Three different atoms in a one-dimensional trap

Atoms A, B and C of masses 4, 4 and 1 move on a continuous line, each in a harmonic trap with ħ = ω = 1. Pairs repel by gδ(x − x′), with g(AB) = 0.5, g(AC) = 0.5 and g(BC) = 10. E is the lowest level of odd parity of the internal motion, without the centre of mass's ½.

Bounds are rounded outwards (lower ones down, upper ones up). Gaps come from the printed numbers.

In mass-scaled coordinates this is a plane oscillator, where a pair of reduced mass μ makes a δ line of strength γ = g√μ: 0.5√2 = 0.70711 for AB, 0.5√(4/5) = 0.44721 for AC and 10√(4/5) = 8.9443 for BC. Each ordering fills a wedge of angle φ, with cos²φ = 2 × (4/5)/4² = 1/10 (71.57°) for BAC, cos²φ = 2 × (4/5)/4² = 1/10 (71.57°) for ABC and cos²φ = (4/5) × (4/5)/1² = 16/25 (36.87°) for ACB. Free levels are 2, 2, 4, 4, 4, 4, 6, 6, …, and hard cores on all three pairs give 1 + 180°/71.57° in BAC, so 2 ≤ E ≤ 3.516.

In the free states with (1, 0) and (0, 1) quanta along and across AB, √π V = 0.70711 × [[1, 0], [0, 0]] + 0.44721 × [[1/10, 3/10], [3/10, 9/10]] + 8.9443 × [[1/10, −3/10], [−3/10, 9/10]] ≈ [[1.646, −2.549], [−2.549, 8.452]], with eigenvalues 0.797 and 9.301, so first order estimates 2 + 0.797/√π = 2.450.

Weinstein weakens each line by letting it act on only n Hermite modes. With G their free resolvent, each negative eigenvalue of 1/γ + G(ε) is a level lifted above ε. Take ε = 2.36 and the mode x exp(−x²/2), which leaves 0.86 for the motion across. On one line G = Γ(−0.18)/2Γ(0.32) = −1.1351. Between lines whose directions differ by θ, √π G = Σⱼ C(2j, j) 4⁻ʲ cos²ʲ⁻¹θ (cos²θ − 2j sin²θ)/(2j + 2 − ε):
AB and AC, θ = 71.57°: √(1/10) × [−1/0.36 − (17/20)/1.64 − (21/160)/3.64 − (53/3200)/5.64 − 0.00194/7.64 + …], so the whole series gives G = −0.5951
AB and BC, θ = 71.57°: √(1/10) × [−1/0.36 − (17/20)/1.64 − (21/160)/3.64 − (53/3200)/5.64 − 0.00194/7.64 + …], so G = −0.5951
AC and BC, θ = 180° − 36.87°: −√(16/25) × [−1/0.36 − (1/25)/1.64 − (24/125)/3.64 − (608/3125)/5.64 − 0.161/7.64 + …], so G = 1.3282.
On AB, AC and BC, 1/γ + G = [[1.4142 − 1.1351, −0.5951, −0.5951], [−0.5951, 2.2361 − 1.1351, 1.3282], [−0.5951, 1.3282, 0.1118 − 1.1351]], with eigenvalues −1.70, −0.030 and 2.09. Of two free levels under 2.36, none can stay, so E ≥ 2.36. At 2.41, [[0.477, −0.538, −0.538], [−0.538, 1.299, 1.176], [−0.538, 1.176, −0.825]] lifts one of two, too few.

Rayleigh–Ritz with polynomials in each wedge's polar coordinates gives upper bounds. Gaps are relative to the shift from 2, about 0.366.
n | trial functions | lower | upper | gap | time
1 | 6 | 2.365 | 2.395 | 8.2% | 0.11 s
2 | 18 | 2.36586 | 2.36642 | 0.15% | 0.13 s
4 | 60 | 2.365922 | 2.365938 | 0.0044% | 0.16 s
8 | 126 | 2.3659329 | 2.3659357 | 0.00077% | 0.25 s
16 | 270 | 2.36593509 | 2.36593562 | 0.00014% | 0.51 s
So 2.36593509 ≤ E ≤ 2.36593562. Eight modes give 2.066 without AB (whose trial ⟨V⟩ is 0.217), 2.256 without AC (whose trial ⟨V⟩ is 0.078) and 2.161 without BC (whose trial ⟨V⟩ is 3×10⁻⁵).

The same methods enclose the other low levels of this symmetry.
level | free | bounds (lower at n = 8) | all cores hard
second | 2 | [3.085758, 3.085787] | 1 + 180°/71.57° ≈ 3.515 in ABC
third | 4 | [4.223334, 4.223336] | 3 + 180°/71.57° ≈ 5.515 in BAC
fourth | 4 | [4.318384, 4.318392] | 3 + 180°/71.57° ≈ 5.515 in ABC
fifth | 4 | [5.030819, 5.030879] | 1 + 180°/36.87° ≈ 5.882 in ACB
sixth | 4 | [5.063589, 5.063637] | 1 + 360°/71.57° ≈ 6.030 in BAC

Scaling all couplings:
g(AB), g(AC), g(BC) | lower at n = 16 | upper
0.05, 0.05, 1 | 2.0440203 | 2.0440204
0.25, 0.25, 5 | 2.2022570 | 2.2022572
1, 1, 20 | 2.6095015 | 2.6095036
5, 5, 100 | 3.2150825 | 3.2150923